Zero-point energy of ²⁴Mg¹¹⁵In from local energies

The ²Π state of ²⁴Mg¹¹⁵In, not rotating and with electron spin ignored, is modelled in cm⁻¹ on the whole line by

H = −2.753 d²/dx² + V, V = 1699y² + 350y³ + 80y⁴, y = 1 − e⁻ˣ < 1.

Here x = 1.8(r − 3.033) for a bond length r in Å, and the reduced mass 19.843 u gives the kinetic coefficient K = 2.753. V was fitted to CCSD(T)/def2-TZVPP energies from 2.71 to 3.79 Å (rms error 1 cm⁻¹ about its unrounded minimum) and made to keep a single well outside that range; the rounded numbers define H.

Enclose the lowest eigenvalue E₀, and test the spectroscopic formulas for ²⁴Mg¹¹⁵In against it. All claims are about this model, not about experiment.

Bounds, including any figure marked "at least", are rounded outwards (lower ones down, upper ones up). Slacks and percentages come from the printed numbers.

Expanding, V = 1699(x² − 0.794x³ + 0.3214x⁴ + …). Perturbation theory then gives levels Y₀₀ + ωₑ(v + ½) − ωₑxₑ(v + ½)², with ωₑ = 2√(2.753·1699) = 136.782265, ωₑxₑ = 1.926921 and Dunham's constant Y₀₀ = −0.047837.

A Morse curve D(y − η)² has levels (2v + 1)√(KD)(1 − η) − K(v + ½)². With D = 1325.1 and η = −0.0074, V minus that curve is about −0.07256 − 19.61y + 373.9y² + 350y³ + 80y⁴, which is at least −0.324 (lowest at y = 0.025). So

E₀ ≥ √(2.753·1325.1)·1.0074 − 2.753/4 − 0.324 ≥ 59.83.

For A = d/dx + W(y), H = K A†A + U with U = V − KW² + K(1 − y)dW/dy, so E₀ ≥ min U. A linear W repeats the Morse comparison. A term wy² in W would cancel the 350y³ at w ≈ 2.56, and keeps U bounded below for |w| < √(80/2.753) = 5.39. Take

W = −0.39686 + 24.8y + 2.55y²,
U ≈ 67.8408 − 0.04334y − 2.673y² + 1.801y³ + 62.1y⁴.

U has minima 67.8124 at y = −0.154 and 67.8111 at y = 0.140, so E₀ ≥ 67.811. That removes 99% of the Morse bound's slack. It is still 0.052 under the best upper bound below, 67.8625294. In an uncertified grid solution the discarded K⟨A†A⟩ accounts for 0.00012 cm⁻¹, and the rest is the mean of U above the bound.

From above, take φ = exp(−24.45x − 24.8e⁻ˣ). Integrating by parts, 49.6⟨yⁿ⁺¹⟩ = (0.7 − n)⟨yⁿ⟩ + n⟨yⁿ⁻¹⟩, so ⟨y⟩ = 0.01411, ⟨y²⟩ = 0.0200759, ⟨y³⟩ = 4.29×10⁻⁵ and ⟨y⁴⟩ = 0.00121. The kinetic energy is 2.753·24.45/2, and

E₀ ≤ ⟨H⟩ ≈ 33.6554 + 34.1090 + 0.0150 + 0.0970, at most 67.877.

The local energy Hφ/φ ≈ 67.937 − 20.48y + 5.795y² + 350y³ + 80y⁴ has variance σ² = 5.7583. Also V ≥ 1340(y + 0.02)² − 2.5, which puts E₁ above 177.1. Temple's inequality, E₀ ≥ ⟨H⟩ − σ²/(E₁ − ⟨H⟩), then lowers ⟨H⟩ by 5.7583/(177.1 − 67.877) ≈ 0.0527, to E₀ ≥ 67.823.

Now multiply φ by a polynomial F(y). Any positive ψ gives Barta's bound E₀ ≥ min Hψ/ψ, which is the factorization with W = −ψ′/ψ; a linear program chooses F for it. Temple's bound uses the F of lowest energy (Ritz's). Each slack is the distance below 67.8625294, relative to the anharmonic shift |E₀ − ωₑ/2| = 0.529.

degree ≤ | Barta | slack | Temple | slack | Ritz (upper) | time
0 | −2894.16 | 560000% | 67.823 | 7.5% | 67.877 | 200 ms
2 | −1008.32 | 203000% | 67.827 | 6.7% | 67.877 | 400 ms
4 | −31.93 | 18900% | 67.86208 | 0.085% | 67.862607 | 500 ms
6 | 67.817 | 8.6% | 67.8625284 | 0.00019% | 67.8625295 | 700 ms
8 | 67.8593 | 0.61% | 67.8625291 | 5.7×10⁻⁵% | 67.8625294 | 1.2 s

Barta's certificate for degree ≤ 6 is F = 1 + 0.048y + 0.0273y² − 0.8404y³ − 0.754y⁴ − 0.26y⁵ + 0.78y⁶. Its local energy dips to 320 at y = −2.953, 67.8199 at y = −0.333, 67.8173 at y = −0.057 and 67.8173 at y = 0.176, while φ has an rms width of 0.14 in y. Sturm's theorem shows that neither F nor (H − 67.817)(Fφ)/φ has a root with y ≤ 1.

Barta's bound passes Temple's for φ alone at degree 8. For ²⁴Mg¹¹⁵In the best enclosure is 67.8625291 ≤ E₀ ≤ 67.8625294 cm⁻¹. Hence ωₑ/2 = 68.391 is too high by at least 0.52, ωₑ/2 − ωₑxₑ/4 = 67.9094 is too high by at least 0.046 and ωₑ/2 − ωₑxₑ/4 + Y₀₀ = 67.861565 is too low by at least 0.00096.

Gaps and ratios use the printed bounds unless stated. Intermediate decimals and uncertified values are each rounded from full precision. The final lower bound is the table's at degree 8, and the worked certificates are lower rungs.